Two-photon Rabi model with a Kerr term: can a converged truncation be trusted?

A doublet (σz = ±1, σ₊ = σ₋† = |↑⟩⟨↓|) couples to an untruncated oscillator a. In units of a's quantum,
H = a†a + 2.5σz + 0.0002a†²a² + 0.51(a² + a†²)(σ₊ + σ₋).
Among the states that H connects to |0,↓⟩ (no quanta), the lowest level seems to settle when a few are kept. Is that plateau the sector's ground energy?

Bounds are rounded outwards (lower ones down, upper ones up). Gaps and percentages come from the printed numbers, and the percentage for the plateau is rounded up.

a²σ₊ annihilates |0,↓⟩, and a†²σ₊ and a†²σ₋ alternately generate |0,↓⟩, |2,↑⟩, |4,↓⟩, |6,↑⟩, |8,↓⟩, …. In this chain d(n) = ⟨n|H|n⟩ and β(n) = ⟨n−1|H|n⟩², counting sites from 0.
|4j,↓⟩: d(2j) = 4j − 2.5 + 0.0002(4j)(4j−1) = 0.0032j² + 3.9992j − 2.5, β(2j) = 0.2601(4j)(4j−1).
|4j+2,↑⟩: d(2j+1) = (4j+2) + 2.5 + 0.0002(4j+2)(4j+1) = 0.0032j² + 4.0024j + 4.5004, β(2j+1) = 0.2601(4j+2)(4j+1).
Thus d = −2.5, 4.5004, 1.5024, 8.506, 5.5112, 12.518, 9.5264, 16.5364, … and β = 0, 0.5202, 3.1212, 7.803, 14.5656, 23.409, 34.3332, 47.3382, ….

Cut after sites 1, 2, 3, 4, 6 and 8, the chain gives the upper bounds −2.573537, −2.582328, −2.584416, −2.584940, −2.585159 and −2.585187.

Further along, a flat wave of alternating sign has about this energy:
n | (d(n) + d(n+1))/2 | β(n+1) | β(n+2) | mean d minus both √β
2 | 5.0042 | 7.803 | 14.5656 | −1.61
4 | 9.0146 | 23.409 | 34.3332 | −1.68
10 | 21.0842 | 120.1662 | 143.5752 | −1.86
20 | 41.3282 | 447.8922 | 492.1092 | −2.02
40 | 82.2962 | 1727.5842 | 1813.4172 | −1.85
100 | 209.0402 | 10560.5802 | 10771.2612 | 2.49
200 | 433.0802 | 41928.6402 | 42347.4012 | 22.5
400 | 929.1602 | 167088.7602 | 167923.6812 | 111

For any weight q > 0, a link can lower the energy by at most qψ(n)² + (β/q)ψ(n−1)², by a completed square. So H ≥ diag R, with R(n) = d(n) − q(n) − β(n+1)/q(n+1) and q(0) = 0. The weights q(2j) = 0.5(4j) and q(2j+1) = 0.51(4j+2) give
R(2j) = 0.0032j² + 3.9992j − 2.5 − 0.5(4j) − 0.51(4j+1) = 0.0032j² − 0.0408j − 3.01,
R(2j+1) = 0.0032j² + 4.0024j + 4.5004 − 0.51(4j+2) − 0.5202(4j+3) = 0.0032j² − 0.1184j + 1.9198.
So the lowest energy is E ≥ R(12) = −3.1396.

Now keep up to 39 sites exact. Positive Schur pivots on those sites prove each lower bound. With S = d(0) − E ≈ 0.0852:
last site kept | lower (pivots) | upper (chain cut there) | gap/S | time
4 | −3.14 (tail) | −2.58 | 6.6 | 6 ms
9 | −3.14 (tail) | −2.58 | 6.6 | 5 ms
15 | −3.14 (tail) | −2.58 | 6.6 | 5 ms
22 | −3.04 (tail) | −2.58 | 5.4 | 5 ms
30 | −2.85 (tail) | −2.58 | 3.2 | 7 ms
38 | −2.5851936416 | −2.5851936415 | 1.2e-9 | 6 ms
(tail): set by the least R further out.

So the plateau is the lowest level, to within 0.008% of S. The last trial state peaks on site 0, |0,↓⟩, with ⟨a†a⟩ ≈ 0.0489 and ⟨σz⟩ ≈ −0.972 (uncertified). The first bound is short by 651% of S.